Temple's inequality by Wick ordering in two dimensions

(a) A particle in two dimensions has H = −∇² + V with V = x⁴/10 + 2y⁴ − xy²/2 + x² + y² (ħ²/2m = 1). E₀ is its lowest energy. Enclose E₀ from the mean and variance of H in a Gaussian.
(b) As in (a), with V = x⁴/2 + 2y⁴ − xy²/2 + x² + y².
(c) As in (a), with V = x⁴ + 2y⁴ − xy²/2 + x² + y².

Bounds are rounded outwards (lower ones down, upper ones up), and energy variances are rounded up. Gaps and percentages come from the rounded numbers as printed.

(a) The ground state is unchanged by every reversal of coordinates that keeps V; let E₁ be the next such level. With V₀ = x² + 9y²/4,
  V − V₀ = (1/10)(x² − 5/4)² + 2(y² − x/8 − 5/16)² + (7/32)(x − 5/14)² − 85/224
V₀'s first such excited state is the one that grows as x times its Gaussian, at 1 + 3/2 + 2 = 9/2, so E₁ ≥ 9/2 − 85/224 > 41/10 = ρ. If E₁ ≥ ρ, then (H − E₀)(H − ρ) ≥ 0, so a state of mean energy η < ρ and variance σ² gives Temple's bounds η − σ²/(ρ − η) ≤ E₀ ≤ η.

If a Gaussian φ² gives x the variance α, the Wick powers :x²: = x² − α, :x³: = x³ − 3αx and :x⁴: = x⁴ − 6αx² + 3α² are orthogonal, with ⟨(:xⁿ:)²⟩ = n!αⁿ. Mixed powers are their products. In them, the constant term of Hφ/φ is η and the rest gives σ².

Take φ = e^(−x²/2 − y²), with variances (1/2, 1/4). Then
  Hφ/φ = x⁴/10 + 2y⁴ − xy²/2 − 3y² + 3
    = (1/10):x⁴: + 2:y⁴: − (1/2):xy²: + (3/10):x²: − (1/8):x: + 27/10
  σ² = (1/10)²(3/2) + 2²(3/32) + (1/2)²(1/16) + (3/10)²(1/2) + (1/8)²(1/2) ≤ 0.459
with 82% of that from :y⁴:. So η = 27/10 and E₀ ≥ 27/10 − 0.459/(41/10 − 27/10) = 3321/1400 > 2.37.

So 2.37 ≤ E₀ ≤ 2.70, a gap of 12% of the zero-point energy. Numerically (uncertified) E₀ ≈ 2.668. On the same scale the lower bound misses it by 11%, and the upper by 1.2%.

(b) With V₀ = 9x²/4 + 9y²/4,
  V − V₀ = (1/2)(x² − 3/2)² + 2(y² − x/8 − 5/16)² + (7/32)(x − 5/14)² − 151/112
V₀'s first such excited state is the one that grows as x times its Gaussian, at 3/2 + 3/2 + 3 = 6, so E₁ ≥ 6 − 151/112 > 23/5 = ρ.

Take φ = e^(−x² − y²), with variances (1/4, 1/4). Then
  Hφ/φ = x⁴/2 + 2y⁴ − xy²/2 − 3x² − 3y² + 4
    = (1/2):x⁴: + 2:y⁴: − (1/2):xy²: − (9/4):x²: − (1/8):x: + 95/32
  σ² = (1/2)²(3/32) + 2²(3/32) + (1/2)²(1/32) + (9/4)²(1/8) + (1/8)²(1/4) ≤ 1.05
with 60% of that from :x²:. So η = 95/32 and E₀ ≥ 95/32 − 1.05/(23/5 − 95/32) = 6473/2784 > 2.325.

Take φ = e^(−3x²/4 − y²), with variances (1/3, 1/4). Then
  Hφ/φ = x⁴/2 + 2y⁴ − xy²/2 − 5x²/4 − 3y² + 7/2
    = (1/2):x⁴: + 2:y⁴: − (1/2):xy²: − (1/4):x²: − (1/8):x: + 23/8
  σ² = (1/2)²(8/27) + 2²(3/32) + (1/2)²(1/24) + (1/4)²(2/9) + (1/8)²(1/3) ≤ 0.479
with 78% of that from :y⁴:. So η = 23/8 and E₀ ≥ 23/8 − 0.479/(23/5 − 23/8) = 35843/13800 > 2.597.

So 2.597 ≤ E₀ ≤ 2.875, a gap of 9.8% of the zero-point energy. Numerically (uncertified) E₀ ≈ 2.8464. On the same scale the lower bounds 2.325 and 2.597 miss it by 18% and 8.8%, and the upper bounds 2.969 and 2.875 by 4.3% and 1.0%.

(c) With V₀ = 9x²/4 + 9y²/4,
  V − V₀ = (x² − y²/8 − 5/8)² + (127/64)(y² − 53/127)² + (1/4)(xy − y)² − 187/254
V₀'s first such excited state is the one that grows as x times its Gaussian, at 3/2 + 3/2 + 3 = 6, so E₁ ≥ 6 − 187/254 > 26/5 = ρ.

Take φ = e^(−x² − y²), with variances (1/4, 1/4). Then
  Hφ/φ = x⁴ + 2y⁴ − xy²/2 − 3x² − 3y² + 4
    = :x⁴: + 2:y⁴: − (1/2):xy²: − (3/2):x²: − (1/8):x: + 49/16
  σ² = (3/32) + 2²(3/32) + (1/2)²(1/32) + (3/2)²(1/8) + (1/8)²(1/4) ≤ 0.762
with 49% of that from :y⁴:. So η = 49/16 and E₀ ≥ 49/16 − 0.762/(26/5 − 49/16) = 61697/22800 > 2.706.

Take φ = e^(−7x²/8 − y²), with variances (2/7, 1/4). Then
  Hφ/φ = x⁴ + 2y⁴ − xy²/2 − 33x²/16 − 3y² + 15/4
    = :x⁴: + 2:y⁴: − (1/2):xy²: − (39/112):x²: − (1/8):x: + 297/98
  σ² = (384/2401) + 2²(3/32) + (1/2)²(1/28) + (39/112)²(8/49) + (1/8)²(2/7) ≤ 0.569
with 66% of that from :y⁴:. So η = 297/98 and E₀ ≥ 297/98 − 0.569/(26/5 − 297/98) > 2.768.

So 2.768 ≤ E₀ ≤ 3.031, a gap of 8.8% of the zero-point energy. Numerically (uncertified) E₀ ≈ 2.9976. On the same scale the lower bounds 2.706 and 2.768 miss it by 9.7% and 7.7%, and the upper bounds 3.063 and 3.031 by 2.2% and 1.1%.